Bazley's projection for a perturbed oscillator in three dimensions

(a) A particle in three dimensions has H = −∇² + V with V = V₀ + P, V₀ = r² and P = 1/(r² + 1) (ħ²/2m = 1). E₀ is its lowest energy with angular momentum ℓ = 2. Bound E₀ from below using only matrix elements of 1/P.
(b) As in (a), with P = 12/(r² + 1).

Bounds are rounded outwards (lower ones down, upper ones up). Gaps and percentages come from the rounded numbers as printed.

(a) Writing ψ = r²Yf(r), with Y a spherical harmonic, makes f a radial function in 7 dimensions, with ∇²f = f″ + 6f′/r and weight r⁶.

With V₀ alone the levels are eₙ = 4n + 7, so E₀ ≥ 7. As P > 0, Cauchy–Schwarz gives P ≥ Σ|φᵢ⟩(M⁻¹)ᵢⱼ⟨φⱼ| over the first few eigenfunctions, with Mᵢⱼ = (φᵢ, φⱼ/P). This leaves all other levels unmoved. Here 1/P = r² + 1. In units of ‖φ₀‖², integrals are averages over e^(−r²), with ⟨rⁿ⁺²⟩/⟨rⁿ⟩ = (n + 7)/2.

Start with φ₀ = e^(−r²/2):
  M₀₀ = ⟨1 + r²⟩ = 1 + 7/2 = 9/2
The lowest level moves to 7 + 2/9 = 65/9, which is under e₁ = 11 and so bounds E₀.

Add φ₁ = (1 − 2r²/7)e^(−r²/2), of energy 11 and squared norm 2/7:
  M₀₁ = ⟨1 + 5r²/7 − 2r⁴/7⟩ = 1 + 5/2 − 9/2 = −1
  M₁₁ = ⟨1 + 3r²/7 − 24r⁴/49 + 4r⁶/49⟩ = 1 + 3/2 − 54/7 + 99/14 = 13/7
On this span the operator is diag(e) + M⁻¹diag(‖φ‖²) = [[747/103, 4/103], [14/103, 1151/103]]. Its characteristic equation 103E² − 1898E + 8347 = 0 has no root below 7.251, which is under e₂ = 15 and so bounds E₀.

Add φ₂ = (1 − 4r²/7 + 4r⁴/63)e^(−r²/2), of energy 15 and squared norm 8/63:
  M₀₂ = ⟨1 + 3r²/7 − 32r⁴/63 + 4r⁶/63⟩ = 1 + 3/2 − 8 + 11/2 = 0
  M₁₂ = ⟨1 + r²/7 − 278r⁴/441 + 92r⁶/441 − 8r⁸/441⟩ = 1 + 1/2 − 139/14 + 253/14 − 143/14 = −4/7
  M₂₂ = ⟨1 − r²/7 − 304r⁴/441 + 8r⁶/21 − 272r⁸/3969 + 16r¹⁰/3969⟩ = 1 − 1/2 − 76/7 + 33 − 2431/63 + 715/42 = 68/63
On this span the operator is diag(e) + M⁻¹diag(‖φ‖²) = [[10359/1427, 68/1427, 16/1427], [238/1427, 16003/1427, 72/1427], [126/1427, 162/1427, 21611/1427]]. Its characteristic equation 1427E³ − 47973E² + 515385E − 1759079 = 0 has no root below 7.2571, which is under e₃ = 19 and so bounds E₀.

Upper bound. Take f = (1 + r²)φ with φ = e^(−3r²/4), where the prefactor cancels the denominator of P. Averaging over the normalized φ², ⟨rⁿ⁺²⟩/⟨rⁿ⟩ = (n + 7)/3, so ⟨r²⟩ = 7/3, ⟨r⁴⟩ = 7 and ⟨r⁶⟩ = 77/3. Then
  norm = ⟨r⁴ + 2r² + 1⟩ = 7 + 14/3 + 1 = 38/3
  kinetic = ⟨9r⁶/4 − 3r⁴/2 + r²/4⟩ = 231/4 − 21/2 + 7/12 = 287/6
  potential = ⟨r⁶ + 2r⁴ + 2r² + 1⟩ = 77/3 + 14 + 14/3 + 1 = 136/3
and E₀ ≤ (287/6 + 136/3)/(38/3) = 559/76 < 7.3553.

So 7.2571 ≤ E₀ ≤ 7.3553, a gap of 38% of the shift that P causes (0.260). Numerically (uncertified) E₀ ≈ 7.25981. On the same scale the lower bounds 7.0000, 7.2222, 7.2510 and 7.2571 miss it by 100%, 14%, 3.4% and 1.0%, and the upper by 37%.

(b) With V₀ alone the levels are eₙ = 4n + 7, so E₀ ≥ 7. Here 1/P = r²/12 + 1/12.

Start with φ₀ = e^(−r²/2):
  M₀₀ = ⟨1/12 + r²/12⟩ = 1/12 + 7/24 = 3/8
The lowest level moves to 7 + 8/3 = 29/3, which is under e₁ = 11 and so bounds E₀.

Add φ₁ = (1 − 2r²/7)e^(−r²/2), of energy 11 and squared norm 2/7:
  M₀₁ = ⟨1/12 + 5r²/84 − r⁴/42⟩ = 1/12 + 5/24 − 3/8 = −1/12
  M₁₁ = ⟨1/12 + r²/28 − 2r⁴/49 + r⁶/147⟩ = 1/12 + 1/8 − 9/14 + 33/56 = 13/84
On this span the operator is diag(e) + M⁻¹diag(‖φ‖²) = [[1033/103, 48/103], [168/103, 1349/103]]. Its characteristic equation 103E² − 2382E + 13451 = 0 has no root below 9.7986, which is under e₂ = 15 and so bounds E₀.

Add φ₂ = (1 − 4r²/7 + 4r⁴/63)e^(−r²/2), of energy 15 and squared norm 8/63:
  M₀₂ = ⟨1/12 + r²/28 − 8r⁴/189 + r⁶/189⟩ = 1/12 + 1/8 − 2/3 + 11/24 = 0
  M₁₂ = ⟨1/12 + r²/84 − 139r⁴/2646 + 23r⁶/1323 − 2r⁸/1323⟩ = 1/12 + 1/24 − 139/168 + 253/168 − 143/168 = −1/21
  M₂₂ = ⟨1/12 − r²/84 − 76r⁴/1323 + 2r⁶/63 − 68r⁸/11907 + 4r¹⁰/11907⟩ = 1/12 − 1/24 − 19/21 + 11/4 − 2431/756 + 715/504 = 17/189
On this span the operator is diag(e) + M⁻¹diag(‖φ‖²) = [[14429/1427, 816/1427, 192/1427], [2856/1427, 19369/1427, 864/1427], [1512/1427, 1944/1427, 23877/1427]]. Its characteristic equation 1427E³ − 57675E² + 758353E − 3236049 = 0 has no root below 9.8055, which is under e₃ = 19 and so bounds E₀.

Upper bound. Take f = (1 + r²)φ with φ = e^(−9r²/16), where the prefactor cancels the denominator of P. Averaging over the normalized φ², ⟨rⁿ⁺²⟩/⟨rⁿ⟩ = 4(n + 7)/9, so ⟨r²⟩ = 28/9, ⟨r⁴⟩ = 112/9 and ⟨r⁶⟩ = 4928/81. Then
  norm = ⟨r⁴ + 2r² + 1⟩ = 112/9 + 56/9 + 1 = 59/3
  kinetic = ⟨81r⁶/64 − 63r⁴/32 + 49r²/64⟩ = 77 − 49/2 + 343/144 = 7903/144
  potential = ⟨r⁶ + 2r⁴ + 13r² + 12⟩ = 4928/81 + 224/9 + 364/9 + 12 = 11192/81
and E₀ ≤ (7903/144 + 11192/81)/(59/3) < 9.8164.

So 9.8055 ≤ E₀ ≤ 9.8164, a gap of 0.39% of the shift that P causes (2.81). Numerically (uncertified) E₀ ≈ 9.80697. On the same scale the lower bounds 7.0000, 9.6666, 9.7986 and 9.8055 miss it by 100%, 5.0%, 0.30% and 0.052%, and the upper by 0.34%.